Tsirelson's bound for a Bell operator with 5 + 4 observables

Hermitian operators Aᵢ on one system and Bⱼ on another all square to 1. Let E₀ be the least mean of H over all such operators and all states. Does the bound for numbers ±1 still hold?
  (a) H = A₁(2B₁ + 2B₂ + 3B₃ + 2B₄) + A₂(B₁ − 2B₂ + 3B₃ + 2B₄) + A₃(B₁ + 3B₂ − 3B₄) + A₄(3B₁ + B₄) + A₅(3B₂ + B₃ + 3B₄)
  (b) H = A₁(B₁ + 2B₂ + B₃ + B₄) + A₂(2B₁ − B₂ + B₃ − B₄) + A₃(B₁ + B₂ − B₄) + A₄(B₁ + 2B₄) + A₅(B₂ + B₃ + 2B₄)
  (c) H = A₁(B₁ + B₂ + B₃ + B₄) + A₂(B₁ + B₂ + B₃ − B₄) + A₃(B₁ − B₂ + B₄) + A₄(B₁ − B₄) + A₅(B₂ + B₃ + B₄)

Bounds are rounded outwards (lower ones down, upper ones up). Percentages come from the rounded numbers as printed.

(a) Write H = Σ AᵢCᵢ. With numbers ±1, the best A's give −Σ|Cᵢ|, and B₁ = 1 loses nothing. The signs of the B's give Σ|Cᵢ| = 25 for ++++, 15 for +++−, 15 for ++−+, 17 for ++−−, 23 for +−++, 13 for +−+−, 13 for +−−+, 17 for +−−−. So classically H ≥ −25.

For operators, with braces for anticommutators,
  C₁² = 21 + 4{B₁, B₂} + 6{B₁, B₃} + 4{B₁, B₄} + 6{B₂, B₃} + 4{B₂, B₄} + 6{B₃, B₄}
  C₂² = 18 − 2{B₁, B₂} + 3{B₁, B₃} + 2{B₁, B₄} − 6{B₂, B₃} − 4{B₂, B₄} + 6{B₃, B₄}
  C₃² = 19 + 3{B₁, B₂} − 3{B₁, B₄} − 9{B₂, B₄}
  C₄² = 10 + 3{B₁, B₄}
  C₅² = 19 + 3{B₂, B₃} + 9{B₂, B₄} + 3{B₃, B₄}
Weights are chosen roughly in proportion to 1/√⟨Cᵢ²⟩ at a numerical minimum of ⟨H⟩. The anticommutators cancel or fit into squares: W = 2C₁² + 3C₂² + 4C₃² + 4C₄² + 3C₅² = 269 + 14{B₁, B₂} + 21{B₁, B₃} + 14{B₁, B₄} + 3{B₂, B₃} − 13{B₂, B₄} + 39{B₃, B₄} = 427 − [(1/7)(−14B₁ + 7B₂ − 3B₃ + 13B₄)² + (1/16)(16B₁ − 27B₃ + 12B₄)² + (9/1120)(−41B₃ + 40B₄)² + (103/160)B₃²] ≤ 427. As ⟨AᵢCᵢ⟩² ≤ ⟨Cᵢ²⟩, Cauchy–Schwarz gives ⟨H⟩² ≤ (1/2 + 1/3 + 1/4 + 1/4 + 1/3)·427 = 2135/3, and E₀ ≥ −26.6771.

In a singlet, spin components along unit vectors a and b have the mean product −a·b, so an Aᵢ along Cᵢ gives minus its length. With Pauli matrices Z and X, take B₁ = Z, B₂ = (4/5)Z + (3/5)X, B₃ = (12/13)Z − (5/13)X, B₄ = (4/5)Z − (3/5)X. Then
  C₁ = (518/65)Z − (15/13)X, of length √1621/5
  C₂ = (49/13)Z − (231/65)X, of length 7√2314/65
  C₃ = Z + (18/5)X, of length √349/5
  C₄ = (19/5)Z − (3/5)X, of length √370/5
  C₅ = (372/65)Z − (5/13)X, of length 17√481/65
and ⟨H⟩ ≤ −26.5521, which breaks the classical bound.

Hence −26.6771 ≤ E₀ ≤ −26.5521, a gap of 8.1% of the trial state's violation of the classical bound (26.5521 − 25 = 1.5521).

(b) The signs of the B's give Σ|Cᵢ| = 14 for ++++, 10 for +++−, 10 for ++−+, 8 for ++−−, 10 for +−++, 10 for +−+−, 6 for +−−+, 12 for +−−−. So classically H ≥ −14.

For operators,
  C₁² = 7 + 2{B₁, B₂} + {B₁, B₃} + {B₁, B₄} + 2{B₂, B₃} + 2{B₂, B₄} + {B₃, B₄}
  C₂² = 7 − 2{B₁, B₂} + 2{B₁, B₃} − 2{B₁, B₄} − {B₂, B₃} + {B₂, B₄} − {B₃, B₄}
  C₃² = 3 + {B₁, B₂} − {B₁, B₄} − {B₂, B₄}
  C₄² = 5 + 2{B₁, B₄}
  C₅² = 6 + {B₂, B₃} + 2{B₂, B₄} + 2{B₃, B₄}
Then W = C₁² + 2C₂² + 3C₃² + 2C₄² + C₅² = 46 + {B₁, B₂} + 5{B₁, B₃} − 2{B₁, B₄} + {B₂, B₃} + 3{B₂, B₄} + {B₃, B₄} = 65 − [(1/3)(2B₁ − 3B₂ − B₃ + 3B₄)² + (B₁ + B₂ − 2B₃)² + (1/24)(8B₁ − 7B₃)² + (5/8)B₃²] ≤ 65. So ⟨H⟩² ≤ (1 + 1/2 + 1/3 + 1/2 + 1)·65 = 650/3, and E₀ ≥ −5√78/3 ≥ −14.7197.

Take B₁ = Z, B₂ = (4/5)Z + (3/5)X, B₃ = (12/13)Z + (5/13)X, B₄ = (5/13)Z + (12/13)X. Then
  C₁ = (254/65)Z + (163/65)X, of length √91085/65
  C₂ = (113/65)Z − (74/65)X, of length √18245/65
  C₃ = (92/65)Z − (21/65)X, of length √8905/65
  C₄ = (23/13)Z + (24/13)X, of length √1105/13
  C₅ = (162/65)Z + (184/65)X, of length 2√601/13
and ⟨H⟩ ≤ −14.5015, which breaks the classical bound.

Hence −14.7197 ≤ E₀ ≤ −14.5015, a gap of 44% of the trial state's violation of the classical bound (14.5015 − 14 = 0.5015).

(c) The signs of the B's give Σ|Cᵢ| = 10 for ++++, 10 for +++−, 4 for ++−+, 6 for ++−−, 6 for +−++, 6 for +−+−, 6 for +−−+, 8 for +−−−. So classically H ≥ −10.

For operators,
  C₁² = 4 + {B₁, B₂} + {B₁, B₃} + {B₁, B₄} + {B₂, B₃} + {B₂, B₄} + {B₃, B₄}
  C₂² = 4 + {B₁, B₂} + {B₁, B₃} − {B₁, B₄} + {B₂, B₃} − {B₂, B₄} − {B₃, B₄}
  C₃² = 3 − {B₁, B₂} + {B₁, B₄} − {B₂, B₄}
  C₄² = 2 − {B₁, B₄}
  C₅² = 3 + {B₂, B₃} + {B₂, B₄} + {B₃, B₄}
Then W = 2C₁² + 2C₂² + 5C₃² + 6C₄² + 3C₅² = 52 − {B₁, B₂} + 4{B₁, B₃} − {B₁, B₄} + 7{B₂, B₃} − 2{B₂, B₄} + 3{B₃, B₄} = 73 − [(B₁ + 2B₂ − 3B₃ + B₄)² + (1/2)(2B₁ − B₂ − B₃)² + (3/2)(B₂ − B₃)²] ≤ 73. So ⟨H⟩² ≤ (1/2 + 1/2 + 1/5 + 1/6 + 1/3)·73 = 1241/10, and E₀ ≥ −11.1401.

Take B₁ = Z, B₂ = (12/13)Z + (5/13)X, B₃ = Z, B₄ = (5/13)Z − (12/13)X. Then
  C₁ = (43/13)Z − (7/13)X, of length √1898/13
  C₂ = (33/13)Z + (17/13)X, of length √1378/13
  C₃ = (6/13)Z − (17/13)X, of length 5√13/13
  C₄ = (8/13)Z + (12/13)X, of length 4√13/13
  C₅ = (30/13)Z − (7/13)X, of length √949/13
and ⟨H⟩ ≤ −11.0725, which breaks the classical bound.

Hence −11.1401 ≤ E₀ ≤ −11.0725, a gap of 6.3% of the trial state's violation of the classical bound (11.0725 − 10 = 1.0725).